Rydberg blockade on a king's graph with vacancies (18 atoms), at detuning Δ = 4

18 atoms sit on a square grid of spacing 1 (dots are empty):
  1  2  3  4  5
  6  7  .  8  9
 10  . 11 12 13
 14 15 16 17 18
A radius of 1.6 blockades 40 pairs. No such pair may be doubly excited. In units of half the Rabi frequency, H = −Σ σˣᵢ − Δk on the allowed configurations, where k counts excited atoms and Δ = 4. Bound the lowest energy E₀.

Bounds, including those on Hψ/ψ, ⟨k⟩ and the cliques' levels, are rounded outwards (lower ones down, upper ones up). Widths come from the printed bounds.

Keeping the blockade only inside the cliques {1,2,6,7}, {3}, {4,5,8,9}, {10,14,15}, {11,16}, {12,13,17,18} enlarges the space, which can only lower the energy. Each clique is then a superatom whose drive grows as √size, with lowest level −(4 + √(16 + 4×4))/2 > −4.829, −(4 + √(16 + 4×3))/2 > −4.646, −(4 + √(16 + 4×2))/2 > −4.45 and −(4 + √(16 + 4×1))/2 > −4.237, so E₀ ≥ −3×4.829 − 4.646 − 4.45 − 4.237 = −27.82.

Off-diagonal elements are ≤ 0, so E₀ ≥ min Hψ/ψ for any ψ > 0 (Barta). The N(k) configurations with k excitations leave at most F(k) atoms free to be excited. Take ψ = 1.54ᵏ. Then Hψ/ψ (last column) is lowest for an excited set that leaves the most free:
k | N | such a set | its free atoms | F | −k/1.54 − 4k − 1.54F ≥
0 | 1 | {} | {1…18} | 18 | −27.72
1 | 18 | {14} | {1…9,11,12,13,16,17,18} | 15 | −27.75
2 | 113 | {1,3} | {5,9…18} | 11 | −26.24
3 | 304 | {1,3,5} | {10…18} | 9 | −27.81
4 | 346 | {1,3,5,10} | {11,12,13,16,17,18} | 6 | −27.84
5 | 139 | {1,3,5,10,11} | {13,18} | 2 | −26.33
6 | 18 | {1,3,5,10,11,13} | {} | 0 | −27.9
So this ψ gives E₀ ≥ −27.90. From above, ψ = 4.8ᵏ weights the rows by N×23.04ᵏ, mostly k = 4 (2.6%), k = 5 (24.4%) and k = 6 (72.8%). The unrounded weights give ⟨k⟩ ≥ 5.700, so E₀ ≤ −(4 + 2/4.8)⟨k⟩ ≤ −25.17.

Now let ψ be any function of k. Barta gives E₀ ≥ −27.23 if every ratio r(k) = ψ(k+1)/ψ(k) has F(k)r(k) ≤ 27.23 − 4k − k/r(k−1). Rounding each down:
  r(0) = 27.23/18 → 1.512
  r(1) = (27.23 − 4 − 1/1.512)/15 → 1.504
  r(2) = (27.23 − 8 − 2/1.504)/11 → 1.627
  r(3) = (27.23 − 12 − 3/1.627)/9 → 1.487
  r(4) = (27.23 − 16 − 4/1.487)/6 → 1.423
  r(5) = (27.23 − 20 − 5/1.423)/2 → 1.858
and finally 27.23 − 24 − 6/1.858 ≈ 0.00072 ≥ 0. This is a tridiagonal eigenproblem with squared off-diagonals (k+1)F(k) = 18, 30, 33, 36, 30, 12. Rayleigh's upper bound replaces F(k) by its mean (k+1)N(k+1)/N(k), giving 18, 2²×113/18 ≈ 25.1, 3²×304/113 ≈ 24.2, 4²×346/304 ≈ 18.2, 5²×139/346 ≈ 10.0, 6²×18/139 ≈ 4.66.

Barta's and Rayleigh's bounds, each optimized separately, with parameters counted after symmetry and widths relative to the 2.2507 that driving provably gains below −24:
  ψ(k), from the two tridiagonal eigenvalues (6 parameters): [−27.2292, −25.1998], 90%
  a factor per excited atom (18 parameters, 0.2 s): [−26.7034, −26.2090], 22%
  × a function of k (23 parameters, 0.1 s): [−26.5567, −26.2094], 15%
  × a factor per free atom (37 parameters, 0.9 s): [−26.2812, −26.2485], 1.5%
  × pair factors at distance 2 in the blockade graph (75 parameters, 1 s): [−26.2751, −26.2487], 1.2%
  eigenvector (all 939 configurations): [−26.2508, −26.2507]

Eigenvectors also give E₀ ≥ −24.8769 at Δ = 3.75 and −27.6367 at 4.25. By concavity in Δ, the ground state's ⟨k⟩ lies between 4(26.2507 − 24.8769) = 5.4952 and 4(27.6367 − 26.2507) = 5.544. So a measurement finds one of the 18 maximum independent sets with probability ≥ ⟨k⟩ − 5 ≥ 0.4952 (numerically 0.61).